Bounds on the lowest ²A₁ and ⁴B₂ levels of He₃H⁴⁺ (60° rhombus, R = 1.25 bohr)

Three electrons move in the continuum around fixed nuclei: He(1), He(2), H and He(3) go round a rhombus of side R, whose angle at He(1) is 60°, where R = 1.25. In atomic units Ĥ = h₁ + h₂ + h₃ + 1/r₁₂ + 1/r₁₃ + 1/r₂₃, with h = −∇²/2 − 2/r_He(1) − 2/r_He(2) − 1/r_H − 2/r_He(3). Energies omit the nuclear repulsion, 2·2/1.25 + 3·4/1.25 + 2/2.165 ≈ 13.724. The point group is C2v, with He(1) at (0, 0, 0.93), He(2) at (0, 0.63, −0.15), H at (0, 0, −1.24) and He(3) at (0, −0.63, −0.15). In each of the sectors ²A₁ (totally symmetric) and ⁴B₂ (transforming like y), the levels are E₀ ≤ E₁ ≤ …, with each multiplet counted once. Enclose E₀.

Bounds are rounded outwards (lower ones and ρ down, upper ones up). Percentage gaps come from the printed numbers.

The simplest bound unites the centres. With the hydrogen-like g_A = −∇²/2 − 7/r_A, h = (2/7)g_He(1) + (2/7)g_He(2) + (1/7)g_H + (2/7)g_He(3), so dropping the repulsion and filling each g's shells gives at least −55.125 for doublets (1s² 2s) and −36.75 for quartets (1s 2s 2p). The states of h below −1.26 are counted by the eigenvalues above 1 of its Birman–Schwinger kernel. Expanding that in 2024 Sturmians, with a bound on the rest, shows that eigenvalue number 29 is at most 0.965, so there are only 28: 12×a₁ + 7×b₂ + 6×b₁ + 3×a₂. Gaussian orbitals |i⟩ approximate those, and 2×b₁ + 4×a₁ + 2×b₂ + a₂ more allow for correlation. Bounds on their residuals prove h ≥ Σ eᵢ|i⟩⟨i| − 1.26(1 − P), where P projects on all 37. These are the main ones used below, with their radius about the centre of charge, their mean inverse distance from each kind of centre (which shows where they sit) and their e:

orbital | √⟨r²⟩ | ⟨1/r_He(1)⟩ | ⟨1/r_He(2)⟩ | ⟨1/r_H⟩ | e
1a₁ | 0.839 | 1.19 | 1.42 | 0.77 | −6.699
1b₂ | 1.02 | 0.78 | 1.57 | 0.73 | −5.010
2a₁ | 1.14 | 1.79 | 0.95 | 0.77 | −4.994
1b₁ | 1.33 | 0.77 | 0.84 | 0.64 | −3.621
3a₁ | 1.5 | 0.74 | 0.85 | 1.35 | −3.412
4a₁ | 1.8 | 0.68 | 0.71 | 0.55 | −2.855
2b₂ | 1.7 | 0.77 | 0.71 | 0.56 | −2.686
1a₂ | 1.9 | 0.55 | 0.65 | 0.51 | −2.359

Without repulsion a configuration has its bare energy, the sum of its e. Bazley's projection restores part of the repulsion: by Cauchy–Schwarz, 1/r₁₂ is at least the operator that is (Q r₁₂ Q)⁻¹ on a set Q of orbital pairs and 0 elsewhere. One use of it is to split Ĥ into pairs, as half the sum of hᵢ + hⱼ + 2/rᵢⱼ. Each term is then above −10.265 (³A₁) as a triplet and −11.372 (¹A₁) as a singlet. That gives (3/4)(−10.265 − 11.372) ≥ −16.228 for doublets, which have on average 3/2 pairs of each kind, and (3/2)(−10.265) ≥ −15.398 for quartets, whose three pairs are all triplets. With the three projected repulsions kept together, a state with an electron outside P is only known to lie above the other two electrons' bound plus that electron's −1.26. That is a ceiling on the bounds, at −12.337 − 1.26 = −13.597 for doublets and −10.965 − 1.26 = −12.225 for quartets. With all pairs in Q, the sectors with the lowest bounds are:

sector | lowest configuration | bare | configurations | E₀ ≥
²A₁ | (1a₁)² 2a₁ | −6.699 − 6.699 − 4.994 = −18.392 | 4512 | −15.746
²B₂ | (1a₁)² 1b₂ | −6.699 − 6.699 − 5.010 = −18.408 | 4288 | −15.669
²B₁ | (1a₁)² 1b₁ | −6.699 − 6.699 − 3.621 = −17.019 | 4144 | −14.538
²A₂ | (1a₁)² 1a₂ | −6.699 − 6.699 − 2.359 = −15.757 | 3928 | −13.641
⁴B₂ | 1a₁ 1b₂ 2a₁ | −6.699 − 5.010 − 4.994 = −16.703 | 1982 | −14.518
⁴B₁ | 1a₁ 2a₁ 1b₁ | −6.699 − 4.994 − 3.621 = −15.314 | 1928 | −13.254
⁴A₂ | 1a₁ 1b₂ 1b₁ | −6.699 − 5.010 − 3.621 = −15.330 | 1892 | −13.216
⁴A₁ | 1a₁ 2a₁ 3a₁ | −6.699 − 4.994 − 3.412 = −15.105 | 1968 | −13.198

The next bare energies in ²A₁ are (1a₁)² 3a₁ at −16.810, 1a₁ (1b₂)² at −16.719 and 1a₁ (2a₁)² at −16.687. The next bare energies in ⁴B₂ are 1a₁ 1b₂ 3a₁ at −15.121, 1a₁ 1b₂ 4a₁ at −14.564 and 1a₁ 2a₁ 2b₂ at −14.379. With Q limited to pairs of the lowest orbitals (64 s in all), the ceiling and the first two levels' bounds are:

orbitals | ²A₁ ceiling | E₀ ≥ | E₁ ≥ | ⁴B₂ ceiling | E₀ ≥ | E₁ ≥
2 | −13.711 | −17.446 | −16.689 | −12.954 | −16.010 | −14.428
3 | −13.689 | −15.947 | −15.842 | −12.284 | −14.672 | −14.428
4 | −13.684 | −15.941 | −15.837 | −12.284 | −14.672 | −14.428
6 | −13.655 | −15.885 | −14.784 | −12.263 | −14.637 | −13.690
9 | −13.654 | −15.870 | −14.634 | −12.259 | −14.617 | −13.315
13 | −13.645 | −15.843 | −14.589 | −12.250 | −14.591 | −13.198
28 | −13.636 | −15.819 | −14.558 | −12.243 | −14.571 | −13.168
32 | −13.607 | −15.772 | −14.504 | −12.230 | −14.546 | −13.134
37 | −13.597 | −15.746 | −14.488 | −12.225 | −14.518 | −13.115

For a normalized ψ of K symmetrized correlated Gaussians, λ = ⟨Ĥ⟩ is an upper bound and r = (Ĥ − λ)ψ is the residual. If λ < ρ ≤ E₁, then (Ĥ − E₀)(Ĥ − ρ) ≥ 0, which gives Temple's E₀ ≥ λ − ‖r‖²/(ρ − λ). Even with half its kinetic energy, h is certified to stay above −8.8. So with T the electrons' kinetic energy and any s > 0, Ĥ + c ≥ (T + s)/2 for c = 26.4 + s/2. Dividing the product by Ĥ + c discounts the residual's short wavelengths, and gives the weighted bound E₀ ≥ λ − μ(ρ + c)/(ρ − λ) for a certified μ ≥ 2⟨r|(T + s)⁻¹|r⟩. Both norms are rounded up far enough to cover the rounding of λ.

²A₁ has ρ = −14.488, s = 5 and c = 28.9:

K | λ | ‖r‖² | μ | Temple's bound | weighted bound | seconds
2 | −14.967 | 15.0 | 0.771 | −46.3 | −38.165 | 0.2
4 | −15.360 | 15.0 | 0.419 | −32.6 | −22.286 | 0.5
8 | −15.488 | 11.9 | 0.233 | −27.4 | −18.846 | 1.1
16 | −15.577 | 8.36 | 0.115 | −23.26 | −17.099 | 2.9
32 | −15.620 | 5.74 | 0.0431 | −20.70 | −16.169 | 8.3
64 | −15.637 | 3.51 | 0.0142 | −18.70 | −15.816 | 27
128 | −15.6425 | 1.79 | 0.00386 | −17.20 | −15.6907 | 99

In the last row ρ − λ = 1.1545, so the weighted bound subtracts 0.00386·14.412/1.1545 ≤ 0.0482.

⁴B₂ has ρ = −13.115, s = 5 and c = 28.9:

K | λ | ‖r‖² | μ | Temple's bound | weighted bound | seconds
2 | −14.004 | 17.5 | 0.597 | −33.7 | −24.605 | 0.3
4 | −14.270 | 13.3 | 0.255 | −25.8 | −17.755 | 0.6
8 | −14.376 | 10.7 | 0.142 | −22.87 | −16.154 | 1.3
16 | −14.437 | 6.42 | 0.0559 | −19.30 | −15.105 | 3.1
32 | −14.459 | 4.34 | 0.0206 | −17.69 | −14.701 | 9.3
64 | −14.4675 | 2.61 | 0.00601 | −16.40 | −14.5377 | 31
128 | −14.4697 | 1.35 | 0.00163 | −15.467 | −14.4887 | 110

In the last row ρ − λ = 1.3547, so the weighted bound subtracts 0.00163·15.785/1.3547 ≤ 0.0190.

Here are the lower bounds together. In brackets is each one's gap to the best upper bound, relative to the ionization energy (the ion's ground energy, from a separate trial function, less this level's upper bound: −12.286 + 15.642 = 3.356 for ²A₁) and the mean electron repulsion (2.141 for ⁴B₂).

method | ²A₁ | ⁴B₂
united centres | −55.125 (1176%) | −36.75 (1041%)
bare | −18.392 (82%) | −16.703 (104%)
pairs | −16.228 (17%) | −15.398 (43%)
Bazley, 37 orbitals | −15.746 (3.1%) | −14.518 (2.3%)
Temple | −17.20 (46%) | −15.467 (47%)
weighted | −15.6907 (1.4%) | −14.4887 (0.89%)
E₀ ∈ | [−15.6907, −15.6425] | [−14.4887, −14.4697]

⁴B₂ − ²A₁ is in [1.1538, 1.2210], and the first row whose bound on ⁴B₂ proves that order is "pairs". Adding at least 13.723 for the centres puts ²A₁ above −1.968, at least 4.032 above separated ground-state He⁺ + He⁺ + He⁺ + H⁺ (−2 − 2 − 2 = −6). Adding at least 13.723 for the centres puts ⁴B₂ above −0.766, at least 5.234 above separated ground-state He⁺ + He⁺ + He⁺ + H⁺. With only ²B₂ ≥ −15.669 from Bazley's projection, this does not prove ²A₁ to be the lowest doublet. The lowest quartet is ⁴B₂, as the same methods give ⁴B₁ ≥ −13.254, ⁴A₂ ≥ −13.216 and ⁴A₁ ≥ −13.198. The last trial functions have these means, which are not bounds (Σ runs over the electrons or their pairs, and equivalent centres are averaged):

state | kinetic energy | r₁₂ | Σ1/rᵢⱼ | Σ1/r_He(1) | Σ1/r_He(2) | Σ1/r_H
²A₁ | 6.508 | 1.44 | 2.551 | 3.877 | 3.642 | 2.378
⁴B₂ | 8.027 | 1.58 | 2.141 | 3.636 | 3.774 | 2.268